Magnetization steps of spins 1 on a closed ladder of 8 rungs with crossed diagonals

All 16 sites have spin s = 1. H = Σ J Sᵢ·Sⱼ over 40 bonds:
J = 4 on 1–10, 1–16, 2–9, 2–11, 3–10, 3–12, 4–11, 4–13, 5–12, 5–14, 6–13, 6–15, 7–14, 7–16, 8–9, 8–15
J = 1 on the path 1–2–…–8, the path 9–10–…–16, 1–8, 1–9, 2–10, 3–11, 4–12, 5–13, 6–14, 7–15, 8–16, 9–16
Bound the lowest energy E(S) of each total spin. With M the total Sᶻ, which M are provably the ground state's in H − hM?

Bounds on E(S) are rounded outwards (lower ones down, upper ones up). Gaps, steps and percentages come from the printed numbers.

The polarized state has E(16) = 24×1 + 16×4 = 88. A magnon Σ uᵢS⁻ᵢ lowers this by ε if εuᵢ = Σⱼ J sⱼ(uᵢ − uⱼ). Here Σⱼ J sⱼ is 11 on every site, which leads to ε(ε − 6)(ε − 10)²(ε − 12)²(ε − 18)(ε − 20)(ε² − 20ε + 50)²(ε² − 24ε + 126)² = 0. The largest ε is 20. With each spin split into 2s spins 1/2, magnons are bosons whose hard cores and SᶻSᶻ repulsion (J > 0) only raise the energy, so E(16 − k) ≥ 88 − 20k, and ε is the saturation field. A mode with this ε has u = 1 on {1,3,5,7,9,11,13,15} and −1 on {2,4,6,8,10,12,14,16}.

For S = 1, split H − M into solvable pieces and their symmetry images, whose minima add up to a lower bound. S(A) sums the spins on the sites A, and a ⊗ b → c gives the sizes of two spins and of their sum. M′ is a piece's own M:
  1.5 S₁·S(10,16) is least at 1 ⊗ 2 → 1: 1.5×(−3) = −4.5 [16 images]
  0.25 S(1,2,9,10)² − 0.5M′ is least at spin 0: 0.25×0 − 0.5×0 = 0 [8 images]
  0.25 S(1,9)·S(2,8,10,16) is least at 2 ⊗ 4 → 2: 0.25×(−10) = −2.5 [8 images]
Bonds in several pieces get their full J: 0.5 + 2×0.25 = 1 on 1–2; 2×0.5 = 1 on 1–9; 2×1.5 + 0.5 + 2×0.25 = 4 on 1–10 (and bonds equivalent by symmetry). The pieces' fields total 2×0.5 = 1 on every site. Subtract the squares' s(s+1) terms, 16. The sum is −16×4.5 − 8×2.5 − 16 = −108, so at M = S, E(S) ≥ −108 + S.

A moment bound minimizes ⟨H⟩ requiring only ⟨O†O⟩ ≥ 0 for spin polynomials O of a given degree, and that S² acts as S(S+1) in the moments used. From degree 2 it also uses two facts about a sector's lowest state: ⟨[H, Sᵢ·Sⱼ×Sₖ]⟩ = 0, and ⟨[O, [H, O]]⟩ ≥ 0 for O = Σ c Sᵢ·Sⱼ. At S = 1 the sizes are 9 (<0.1 s) and 296 (0.7 s) moments. Certified bounds on E(S), with the pieces retuned for each S:
S | multiplets | magnons ≥ | pieces ≥ | degree 1 ≥ | degree 2 ≥ | trial ≤
15 | 15 | 68.00 | 68.00 | 5.99 | 66.88 | 68.00
14 | 120 | 48.00 | 48.00 | −12.76 | 47.01 | 48.85
13 | 664 | 28.00 | 28.00 | −30.26 | 28.38 | 30.65
12 | 2820 | 8.00 | 8.00 | −46.51 | 11.00 | 13.51
11 | 9708 | −12.00 | −10.00 | −61.51 | −5.12 | −2.47
10 | 28,000 | −32.00 | −28.00 | −75.26 | −19.97 | −17.26
9 | 69,120 | −52.00 | −46.00 | −87.76 | −33.53 | −30.83
8 | 148,122 | −72.00 | −64.00 | −99.01 | −45.80 | −43.17
7 | 278,070 | −92.00 | −74.00 | −109.01 | −56.77 | −54.27
6 | 459,576 | −112.00 | −84.00 | −117.76 | −66.41 | −64.10
5 | 669,240 | −132.00 | −94.00 | −125.26 | −74.71 | −72.64
4 | 854,880 | −152.00 | −104.00 | −131.51 | −81.65 | −79.84
3 | 945,504 | −172.00 | −105.00 | −136.51 | −87.20 | −85.67
2 | 877,320 | −192.00 | −106.00 | −140.26 | −91.35 | −90.10
1 | 625,992 | −212.00 | −107.00 | −142.76 | −94.10 | −93.10
0 | 227,475 | −232.00 | −108.00 | −144.01 | −95.44 | −94.64

Relative to the spectrum's width, about 88 + 94.64 = 182.64, the worst gaps to the trial energies are 75% for magnons (at S = 0), 13% for pieces (at S = 4), 34% for degree 1 (at S = 15) and 1.5% for degree 2 (at S = 10).

M = S is lowest wherever its trial energy − hS is below the lower bound − hS′ of every other spin S′. That proves these steps below saturation:
  M = 0 between h = 0 and −94.1 + 94.64 = 0.54
This, at M = 0, spans 2.7% of the saturation field. The table leaves M = 1, 2, 3, 4, 5, 6, 7, 8, 9, 10, 11, 12, 13, 14 and 15 undecided.